Rydberg blockade on a 17-site patch of the kagome lattice, at detuning Δ = 0

17 atoms sit on a triangular grid of spacing 1 (dots are empty):
   .   1   .   .
 2   3   4   .   .
   5   .   6   .
 7   8   9  10  11
   .  12   .  13
 .   .  14  15  16
   .   .  17   .
A radius of 1.3 blockades 26 pairs. No such pair may be doubly excited. In units of half the Rabi frequency, H = −Σ σˣᵢ − Δk on the allowed configurations, where k counts excited atoms and Δ = 0. Bound the lowest energy E₀.

Bounds, including those on Hψ/ψ, ⟨k⟩ and the cliques' levels, are rounded outwards (lower ones down, upper ones up). Widths come from the printed bounds.

Keeping the blockade only inside the cliques {1,3,4}, {2}, {5,7,8}, {6,9,10}, {11}, {12}, {13,16}, {14,15,17} enlarges the space, which can only lower the energy. Each clique is then a superatom whose drive grows as √size, with lowest level −√3 > −1.733, −√2 > −1.415 and −√1 = −1, so E₀ ≥ −4×1.733 − 1.415 − 3×1 = −11.347.

Off-diagonal elements are ≤ 0, so E₀ ≥ min Hψ/ψ for any ψ > 0 (Barta). The N(k) configurations with k excitations leave at most F(k) atoms free to be excited. Take ψ = 0.69ᵏ. Then Hψ/ψ (last column) is lowest for an excited set that leaves the most free:
k | N | such a set | its free atoms | F | −k/0.69 − 0.69F ≥
0 | 1 | {} | {1…17} | 17 | −11.73
1 | 17 | {1} | {2,5…17} | 14 | −11.11
2 | 110 | {1,2} | {6…17} | 12 | −11.18
3 | 342 | {1,2,7} | {6,9…17} | 10 | −11.25
4 | 535 | {1,2,6,7} | {11…17} | 7 | −10.63
5 | 412 | {1,2,6,7,11} | {12,14,15,16,17} | 5 | −10.7
6 | 147 | {1,2,6,7,11,12} | {15,16,17} | 3 | −10.77
7 | 22 | {1,2,6,7,11,12,16} | {17} | 1 | −10.84
8 | 1 | {1,2,6,7,11,12,16,17} | {} | 0 | −11.6
So this ψ gives E₀ ≥ −11.73. From above, ψ = 0.6ᵏ weights the rows by N×0.36ᵏ ≈ 1, 6.12, 14.3, 16.0, 8.99, 2.49, 0.320, 0.0172, 0.000282. The unrounded weights give ⟨k⟩ ≥ 2.705, so E₀ ≤ −(2/0.6)⟨k⟩ ≤ −9.01.

Now let ψ be any function of k. Barta gives E₀ ≥ −10.92 if every ratio r(k) = ψ(k+1)/ψ(k) has F(k)r(k) ≤ 10.92 − k/r(k−1). Rounding each down:
  r(0) = 10.92/17 → 0.6423
  r(1) = (10.92 − 1/0.6423)/14 → 0.6687
  r(2) = (10.92 − 2/0.6687)/12 → 0.6607
  r(3) = (10.92 − 3/0.6607)/10 → 0.6379
  r(4) = (10.92 − 4/0.6379)/7 → 0.6642
  r(5) = (10.92 − 5/0.6642)/5 → 0.6784
  r(6) = (10.92 − 6/0.6784)/3 → 0.6918
  r(7) = (10.92 − 7/0.6918)/1 → 0.8014
and finally 10.92 − 8/0.8014 ≈ 0.94 ≥ 0. This is a tridiagonal eigenproblem with squared off-diagonals (k+1)F(k) = 17, 28, 36, 40, 35, 30, 21, 8. Rayleigh's upper bound replaces F(k) by its mean (k+1)N(k+1)/N(k), giving 17, 2²×110/17 ≈ 25.9, 3²×342/110 ≈ 28.0, 4²×535/342 ≈ 25.0, 5²×412/535 ≈ 19.3, 6²×147/412 ≈ 12.8, 7²×22/147 ≈ 7.33, 8²×1/22 ≈ 2.91.

Or each excited atom brings its own factor:
atoms | neighbours | factor | true occupation ≈
1, 17 | 1: {3,4} | 0.69 | 0.30
2, 16 | 2: {3,5} | 0.83 | 0.35
7, 11 | 7: {5,8} | 0.81 | 0.33
4, 14 | 4: {1,3,6} | 0.62 | 0.11
6, 12 | 6: {4,9,10} | 0.79 | 0.23
3, 15 | 3: {1,2,4,5} | 0.38 | 0.05
5, 13 | 5: {2,3,7,8} | 0.41 | 0.06
8, 10 | 8: {5,7,9,12} | 0.43 | 0.07
9 | 9: {6,8,10,12} | 0.45 | 0.10
Of the 1587 configurations, none is worse than the first of these three:
  none excited, all free: −2×0.69 − 2×0.83 − 2×0.38 − 2×0.62 − 2×0.41 − 2×0.79 − 2×0.81 − 2×0.43 − 0.45 ≥ −10.370
  {2,4,7,9,11,14,16} excited, none free: −2/0.83 − 2/0.62 − 2/0.81 − 1/0.45 ≥ −10.327
  {2,4,7,9,13,14} excited, none free: −1/0.83 − 2/0.62 − 1/0.81 − 1/0.45 − 1/0.41 ≥ −10.327
So E₀ ≥ −10.370, against −11.73 with one factor.

Barta's and Rayleigh's bounds, each optimized separately, with parameters counted after symmetry and widths relative to the 9.3428 that driving provably gains:
  ψ(k), from the two tridiagonal eigenvalues (8 parameters): [−10.9188, −9.0371], 20%
  a factor per excited atom (9 parameters): [−10.3359, −9.3209], 11%
  × a function of k (16 parameters): [−9.9401, −9.3261], 6.6%
  × a factor per free atom (22 parameters): [−9.4456, −9.3420], 1.1%
  × pair factors at distance 2 in the blockade graph (35 parameters, 0.2 s): [−9.4041, −9.3423], 0.66%
  eigenvector (all 1587 configurations): [−9.3429, −9.3428]

Eigenvectors also give E₀ ≥ −8.6226 at Δ = −0.25 and −10.1611 at 0.25. By concavity in Δ, the ground state's ⟨k⟩ lies between 4(9.3428 − 8.6226) = 2.8808 and 4(10.1611 − 9.3428) = 3.2732.